Anisotropic two-mode Rabi model with a Stark term: second level of a sector

A doublet (σz = ±1, σ₊ = σ₋† = |↑⟩⟨↓|) couples to untruncated oscillators a and b. In units of a's quantum,
H = a†a + b†b + 2.5σz + 0.25σz a†a + 0.1(abσ₊ + a†b†σ₋) + 0.25(a†b†σ₊ + abσ₋).
Enclose the second-lowest eigenvalue E among the states that H connects to |0,0,↓⟩ (no quanta in a, none in b).

Bounds are rounded outwards (lower ones down, upper ones up). Gaps and percentage errors come from the printed numbers.

abσ₊ annihilates |0,0,↓⟩, and a†b†σ₊ and a†b†σ₋ alternately generate |0,0,↓⟩, |1,1,↑⟩, |2,2,↓⟩, |3,3,↑⟩, |4,4,↓⟩, …. In this chain d(n) = ⟨n|H|n⟩ and β(n) = ⟨n−1|H|n⟩², counting sites from 0.
|2j,2j,↓⟩: d(2j) = 2j + 2j − 2.5 − 0.25(2j) = 3.5j − 2.5, β(2j) = 0.01(2j)².
|2j+1,2j+1,↑⟩: d(2j+1) = (2j+1) + (2j+1) + 2.5 + 0.25(2j+1) = 4.5j + 4.75, β(2j+1) = 0.0625(2j+1)².
Thus d = −2.5, 4.75, 1, 9.25, 4.5, 13.75, 8, 18.25, … and β = 0, 0.0625, 0.04, 0.5625, 0.16, 1.5625, 0.36, 3.0625, ….

For any weight q > 0, a link can lower the energy by at most qψ(n)² + (β/q)ψ(n−1)², by a completed square. So H ≥ diag R, with R(n) = d(n) − q(n) − β(n+1)/q(n+1) and q(0) = 0. For the tail, q(2j) = 0.8(2j) and q(2j+1) = 2(2j+1) give
R(2j) = 3.5j − 2.5 − 0.8(2j) − 0.03125(2j+1) = 1.8375j − 2.53125,
R(2j+1) = 4.5j + 4.75 − 2(2j+1) − 0.0125(2j+2) = 0.475j + 2.725.
Beyond site 4, R(n) ≥ R(6) = 2.98125 ≥ x = 0.921, so there the pivots of H − x, eliminated inwards by p(n) = d(n) − x − β(n+1)/p(n+1), are at least q(n). From q(5) = 10, rounding down:
p(4): 3.579 − 1.5625/10 → 3.422
p(3): 8.329 − 0.16/3.422 → 8.282
p(2): 0.079 − 0.5625/8.282 → 0.011
p(1): 3.829 − 0.04/0.011 → 0.192
p(0): −3.421 − 0.0625/0.192 → −3.747
With one negative pivot, Sylvester's law of inertia allows at most one level below x, so E ≥ 0.921.

Cutting the chain after site 4 can only raise each level (Ritz). At x = 0.923, rounding up:
p(4): 3.577 → 3.577
p(3): 8.327 − 0.16/3.577 → 8.283
p(2): 0.077 − 0.5625/8.283 → 0.01
p(1): 3.827 − 0.04/0.01 → −0.173
p(0): −3.423 + 0.0625/0.173 → −3.061
Two are negative, so E < 0.923.

Likewise, with more digits and enough sites to converge, for levels 1 to 3:
level | uncoupled | lower | upper
1 | −2.5 | −2.5087 | −2.5086
2 | 1 | 0.9216 | 0.9217
3 | 4.5 | 4.3015 | 4.3016
Levels 2 and 3 stay at least 3.37 apart.

Levels 1 to 3 have the mean spacing D ≈ 3.41. Each row is a separate certificate, whose pivots keep more digits than the worked ones.
last site kept | lower (pivots) | upper (chain cut there) | gap/D | time
1 | −0.70 (tail) | 4.76 | 1.6 | 3 ms
2 | 0.895 | 0.990 | 0.028 | 4 ms
3 | 0.92165 | 0.92206 | 1.2e-4 | 5 ms
4 | 0.921679 | 0.921696 | 5.0e-6 | 3 ms
5 | 0.921682931 | 0.921683010 | 2.3e-8 | 3 ms
(tail): set by the least R further out.

The uncertified eigenvector's largest weight is 99% on |2,2,↓⟩, with ⟨a†a⟩ ≈ 2.01, ⟨b†b⟩ ≈ 2.01 and ⟨σz⟩ ≈ −0.978. Second-order perturbation theory about site 2 gives 1 − 0.04/3.75 − 0.5625/8.25 ≈ 0.92115, which is too low by 0.016% of D.